The Hartree–Fock weight in triplet AlSi⁺, from energy moments

AlSi⁺ has a bond of 2.82 Å, with z pointing from Al to Si. Ĥ is the Coulomb Hamiltonian of 6 electrons (20 more are frozen) in 8 orbitals: 7σ² 8σ² 9σ¹ 3π¹ of Hartree–Fock (ROHF) in cc-pVTZ, and the 4 virtual combinations closest to the STO-3G space. Its rounded integrals define a finite-basis problem, not the continuum one. Energies are in mEh, with totals counted from E(ROHF) = −530.544 Eh. The spin-averaged Fock levels are 7σ −777 (86% on Si), 8σ −598 (83% on Al), 9σ −335 (71% on Si), 3π −315/−86, 4π 30/32 and 10σ 114 (72% on Al). Percentages are uncertified weights of orbitals on atoms and, below, of vectors in excitations i → a of the ROHF determinant (only the largest are listed).

ψ is the lowest of 384 ³B₂ states (in C₂v), with energy E₀. Bound w = |⟨Φ|ψ⟩|², for the ROHF determinant Φ, from its Lanczos coefficients a_k (diagonal) and b_k, which encode its energy moments, and a sharp floor under the second level. Bounds are rounded outwards. Widths are taken from the printed bounds; other table entries, intermediate steps and diagnostics use unrounded values.

As exceptions, (V/D)², the share of the variance and the share of the slack come from the printed numbers.

The second ³B₂ level (77% 8σ → 9σ), rounded down, is β = 110. A verified Cholesky factorization of Ĥ − β plus a rank-one term proves that only ψ lies below it (this step needs the whole matrix, and is not timed below). So w is Φ's whole weight below 110. These are the heaviest excitations in ψ, each with the norm V and mean energy D of its part of ĤΦ, and the first-order weight (V/D)² (all uncertified):
excitation | coupling V | energy D | (V/D)² | weight in ψ
8σ² → 4π² | 100 | 779 | 0.016 | 0.016
7σ² → 3π² | 77 | 814 | 0.0089 | 0.0092
8σ → 10σ | 50 | 507 | 0.0097 | 0.0090
7σ 8σ → 3π² | 39 | 805 | 0.0023 | 0.0038
8σ² → 10σ² | 53 | 931 | 0.0032 | 0.0031

Their V² make up 67% of the variance, b₁² = 183.75². With a₁ = 0, Cantelli's inequality gives w ≥ 110²/(110² + 183.75²) ≈ 0.263. Next, a₂ = 773.64, so the Ritz values are 386.82 ∓ √(386.82² + 183.75²) = −41.42 and 815.06. As E₀ is below the first, averaging (Ĥ − 815.06)² in Φ gives w ≤ (183.75² + 815.06²)/856.48² ≈ 0.952 (Gauss). For the other side, the pivots of the Lanczos matrix minus β start from d₁ = −110, with d₂ = 773.64 − 110 + 183.75²/110 = 970.6. Closing the chain with a* = β + b₂²/d₂ = 110 + 259.27²/970.6 = 179.3 makes β an eigenvalue, with the levels −60.9, 110 and 903.8 (Gauss–Radau) and the lowest eigenvector (1, −0.3313, 0.3577). No spectrum with these moments has less weight below β (Chebyshev–Markov–Stieltjes), so w ≥ 1/(1 + 0.3313² + 0.3577²) ≈ 0.807.

Repeating this for 10 steps (1 ms to find a_k and b_k), the lowest levels also enclose E₀ (Lehmann, Ritz). The last column uses the uncertified w = 0.93743:
k | a_k | b_k | d_k | a* | E₀ ≥ | E₀ ≤ | w ≥ | w ≤ | width/(1 − w)
1 | 0 | 184 | −110 | −197 | −307.0 | 0 | 0.263 | 1 | 12
2 | 774 | 259 | 971 | 179 | −60.9 | −41.4 | 0.807 | 0.952 | 2.3
3 | 1278 | 504 | 1099 | 341 | −46.9 | −44.0 | 0.916 | 0.944 | 0.45
4 | 1298 | 698 | 957 | 619 | −45.33 | −44.49 | 0.9320 | 0.9416 | 0.15
5 | 1588 | 879 | 969 | 907 | −45.00 | −44.65 | 0.9358 | 0.9404 | 0.074
6 | 1635 | 895 | 728 | 1211 | −44.92 | −44.75 | 0.9368 | 0.9395 | 0.043
7 | 1739 | 724 | 528 | 1101 | −44.898 | −44.834 | 0.9371 | 0.9384 | 0.021
8 | 1815 | 963 | 713 | 1411 | −44.892 | −44.864 | 0.93731 | 0.93788 | 0.0091
9 | 2254 | 996 | 843 | 1288 | −44.889 | −44.877 | 0.93736 | 0.93763 | 0.0043
10 | 2092 | 878 | 805 | 1069 | −44.8866 | −44.8822 | 0.93739 | 0.93752 | 0.0021

At k = 3, 77% of the slack is in the lower bound, whose spectrum puts 0.033 at 110. The true second level has 0.0046, and the heaviest excited levels have 0.0046 at 111 (77% 8σ → 9σ), 0.0037 at 669 (30% 7σ 8σ → 9σ 10σ) and 0.0033 at 735 (26% 7σ² → 3π²), uncertified. Lowering β to 33 or −14 would leave w ≥ 0.858 or 0.594. Knowing E₀ = −44.89 would give Eckart's w ≥ 110/154.89 ≈ 0.710, and Gordon's w ≤ 1/(1 + (44.89/183.75)²) ≈ 0.944, and then [0.922, 0.941] at k = 2, [0.9352, 0.9390] at k = 3 and [0.9369, 0.9382] at k = 4.

Varying Al–Si, with new orbitals each time:
Al–Si | b₁ | a₂ | b₂ | β | w ≥ (Cantelli) | w at k = 2 | w later | heaviest excitation
2.50 Å | 190 | 823 | 317 | 93 | 0.192 | [0.731, 0.954] | [0.9352, 0.9380] at k = 6 | 1.0% 8σ → 10σ
2.82 Å | 184 | 774 | 259 | 110 | 0.263 | [0.807, 0.952] | [0.9358, 0.9404] at k = 5 | 1.6% 8σ² → 4π²
3.30 Å | 179 | 743 | 208 | 141 | 0.384 | [0.874, 0.951] | [0.9407, 0.9445] at k = 4 | 2.0% 8σ² → 4π²
3.80 Å | 177 | 731 | 182 | 168 | 0.474 | [0.901, 0.951] | [0.9427, 0.9465] at k = 3 | 2.2% 8σ² → 4π²
4.50 Å | 176 | 726 | 166 | 198 | 0.557 | [0.916, 0.950] | [0.9456, 0.9468] at k = 3 | 1.4% 7σ² → 4π²